Quantum Max Cut on a ring of 7 with a dangling site on each vertex

On 14 qubits, hᵢⱼ = (1 − SWAPᵢⱼ)/2 projects on a singlet. Bound the top eigenvalue λ of Σ hᵢⱼ over the 14 edges 1–2, 1–7, 1–8, 2–3, 2–9, 3–4, 3–10, 4–5, 4–11, 5–6, 5–12, 6–7, 6–13, 7–14.

Bounds are rounded outwards (lower ones down, upper ones up). Percentages come from the printed bounds, and the share of λ that the matching achieves is rounded down.

Any state's score bounds λ from below. A maximum cut, {1,3,5,9,11,13,14} | {2,4,6,7,8,10,12}, misses 6–7, and scores 13/2 as a product state. Singlets on the matching 1–8, 2–9, 3–10, 4–11, 5–12, 6–13, 7–14 leave 1/4 on the other edges, and score 7 + 7/4 = 8.75.

From above, a star of d edges has Σh ≤ (d+1)/2, so the positive parts of 2⟨h⟩ − 1 form a fractional matching. Its dual, yᵢ + yⱼ ≥ 1 with y = 1 on {1…7} (0 elsewhere), gives λ ≤ (14 + 7)/2 = 10.5.

Squares of Hermitian operators are nonnegative, and expand by h² = h and {hᵢⱼ, hᵢₖ} = (hᵢⱼ + hᵢₖ − hⱼₖ)/2. Images are under the 14 symmetries generated by (2 7)(3 6)(4 5)(9 14)(10 13)(11 12) and (1 2 3 4 5 6 7)(8 9 10 11 12 13 14).
  (9 − 3(h₁,₂ + h₁,₇) − 7h₁,₈)² = 81 − 30(h₁,₂ + h₁,₇) − 56h₁,₈ − 4.5h₂,₇ − 10.5(h₂,₈ + h₇,₈), weight 1, 7 images
  (10 − 3(h₁,₂ + h₁,₇) − 8h₁,₈)² = 100 − 34.5(h₁,₂ + h₁,₇) − 72h₁,₈ − 4.5h₂,₇ − 12(h₂,₈ + h₇,₈), weight 1, 7 images
The weighted sum is ≥ 0, with constant 7×81 + 7×100 = 1267. Dropping non-edges, each coefficient of −h should reach 129:
  7 edges like 1–2: 2×30 + 2×34.5 = 129
  7 edges like 1–8: 56 + 72 = 128, short by 1 each
Since h ≤ 1, λ ≤ (1267 + 7)/129 < 9.8760.

Diagonalization certifies 9.5135 ≤ λ ≤ 9.5136. Measured from the lower end, the stars are 10% off and these squares 3.8%. At level k of a hierarchy, a semidefinite program finds the best sum of squares of degree-k polynomials in Paulis or swaps:
  Pauli level 1 (10 moments): λ ≤ 13.4801, 42% off
  swap level 1 (250 moments, 0.1 s): λ ≤ 9.5475, 0.36% off
  Pauli level 2 (250 moments, 0.3 s): λ ≤ 9.5289, 0.16% off
  swap level 1 plus products of two edges (553 moments, 0.6 s): λ ≤ 9.5149, 0.015% off

Uncertified ⟨h⟩ at swap level 1 (in brackets, the top eigenstate), for one edge of each symmetry class: 0.49 (0.47) on 1–2, 0.88 (0.89) on 1–8.

Total spin 7 scores 0. For each lower total spin S, the top eigenvalue, and its bound from swap level 1 with ⟨hS²⟩ = S(S+1)⟨h⟩ imposed:
  S = 6, irrep [13,1], dimension 14 − 1 = 13: x/2 ≈ 2.524, where x³ − 6x² + 5x − 1 = 0; bound 2.560
  S = 5, irrep [12,2], dimension 91 − 14 = 77: 4.823; bound 5.049
  S = 4, irrep [11,3], dimension 364 − 91 = 273: 6.599; bound 7.037
  S = 3, irrep [10,4], dimension 1001 − 364 = 637: 7.685; bound 8.321
  S = 2, irrep [9,5], dimension 2002 − 1001 = 1001: 8.433; bound 9.068
  S = 1, irrep [8,6], dimension 3003 − 2002 = 1001: 9.016; bound 9.432
  S = 0, irrep [7,7], dimension 3432 − 3003 = 429: 9.514; bound 9.548
Only S = 0 has a bound reaching λ.

By the printed squares alone, the matching achieves 8.75/9.8760 ≥ 88.5% of λ.